Five strictly correlated electrons in a row of two model atoms

On a continuous line, the density ρ is a sum of normalized peaks, with weights 2.5 for exp(−2|x|) and 2.5 for exp(−|x − 3|). Pairs at distance d repel with w = 1/(d + 1). V is the least mean repulsion of any plan, a joint distribution of the five positions with density ρ.

Bounds on the repulsion are rounded outwards (lower ones down, upper ones up), but the terms of a sum to the nearest. Gaps come from the printed numbers.

Let N(x) be the mean number to the left of x. For falling, convex w, Seidl's plan is optimal (Colombo, De Pascale and Di Marino): draw t uniformly from (0, 1), and put the electrons where N(x) = t, t + 1, t + 2, t + 3 and t + 4. It keeps the count in every interval as steady as whole numbers allow. Here the electrons' territories meet at x = −0.14, 0.37, 2.12 and 3.23.

To bound its energy, cut t into K equal slices. Since w is convex, a pair's mean repulsion in a slice is at least w at its mean distance (Jensen), and at most the chord of w there, drawn across all distances that the positions' ranges allow (w at the least, if they are unbounded). For K = 5, with the chords from unrounded positions:
t | ranges of the positions | mean positions | repulsion ≥ | ≤
0 to 0.2 | −∞ to −0.98, −0.14 to −0.05, 0.37 to 0.56, 2.12 to 2.43, 3.23 to 3.45 | −1.537, −0.091, 0.462, 2.284, 3.332 | 0.4088 + 0.3334 + 0.2074 + 0.1704 + 0.6439 + 0.2963 + 0.2261 + 0.3544 + 0.2584 + 0.4883 ≥ 3.387 | 3.691
0.2 to 0.4 | −0.98 to −0.61, −0.05 to 0.04, 0.56 to 0.82, 2.43 to 2.68, 3.45 to 3.74 | −0.7747, −0.0050, 0.6817, 2.5606, 3.5846 | 0.5651 + 0.4071 + 0.2307 + 0.1866 + 0.5929 + 0.2805 + 0.2179 + 0.3474 + 0.2562 + 0.4941 ≥ 3.578 | 3.616
0.4 to 0.6 | −0.61 to −0.40, 0.04 to 0.13, 0.82 to 1.22, 2.68 to 2.88, 3.74 to 4.14 | −0.501, 0.080, 1.006, 2.780, 3.924 | 0.6325 + 0.3989 + 0.2336 + 0.1843 + 0.5192 + 0.2703 + 0.2064 + 0.3605 + 0.2552 + 0.4664 ≥ 3.527 | 3.566
0.6 to 0.8 | −0.40 to −0.25, 0.13 to 0.24, 1.22 to 1.70, 2.88 to 3.04, 4.14 to 4.83 | −0.325, 0.180, 1.459, 2.961, 4.447 | 0.6645 + 0.3592 + 0.2333 + 0.1733 + 0.4388 + 0.2645 + 0.1899 + 0.3997 + 0.2508 + 0.4023 ≥ 3.376 | 3.421
0.8 to 1 | −0.25 to −0.14, 0.24 to 0.37, 1.70 to 2.12, 3.04 to 3.23, 4.83 to ∞ | −0.195, 0.303, 1.920, 3.131, 5.833 | 0.6676 + 0.3210 + 0.2312 + 0.1423 + 0.3821 + 0.2612 + 0.1531 + 0.4523 + 0.2035 + 0.2701 ≥ 3.084 | 3.340

Averaging over the slices, with the last upper bound standing for V in gap/V:
K | V ≥ | V ≤ | gap/V | time
1 | 3.31 | 5.49 | 64% | 0.01 s
2 | 3.36 | 3.98 | 18% | 0.01 s
5 | 3.3904 | 3.5268 | 4.0% | 0.03 s
20 | 3.4010 | 3.4185 | 0.51% | 0.1 s
100 | 3.40274 | 3.40482 | 0.061% | 0.5 s
500 | 3.402955 | 3.403242 | 0.0084% | 2 s

The dual certificate is the Kantorovich potential u, whose slope at x is the leftward force from the other electrons when one is at x. With u(−∞) = 0, uncertified and from unrounded positions:
x | ρ | N(x) | the others | u′ | u
−2 | 0.054 | 0.031 | −0.1, 0.4, 2.2, 3.3 | 0.27 | 1.00
−1 | 0.36 | 0.192 | 0.0, 0.6, 2.4, 3.4 | 0.50 | 1.37
0 | 2.6 | 1.312 | −0.7, 0.7, 2.6, 3.6 | 0.15 | 1.94
1 | 0.51 | 2.500 | −0.5, 0.1, 2.8, 3.9 | −0.24 | 1.70
2 | 0.51 | 2.937 | −0.2, 0.3, 3.2, 6.0 | 0.01 | 1.60
3 | 1.3 | 3.747 | −0.3, 0.2, 1.6, 4.6 | −0.15 | 1.58
4 | 0.46 | 4.540 | −0.5, 0.1, 1.1, 2.8 | −0.35 | 1.23
5 | 0.17 | 4.831 | −0.2, 0.3, 1.8, 3.1 | −0.23 | 0.94
6 | 0.062 | 4.938 | −0.2, 0.3, 2.0, 3.2 | −0.15 | 0.76
7 | 0.023 | 4.977 | −0.2, 0.4, 2.1, 3.2 | −0.10 | 0.63

Moving the peaks, with their shapes fixed (K = 200):
centres | V ≥ | V ≤
0, 1.5 | 4.23093 | 4.23187
0, 2.25 | 3.77057 | 3.77151
0, 4.5 | 2.92091 | 2.92166
0, 6 | 2.64580 | 2.64649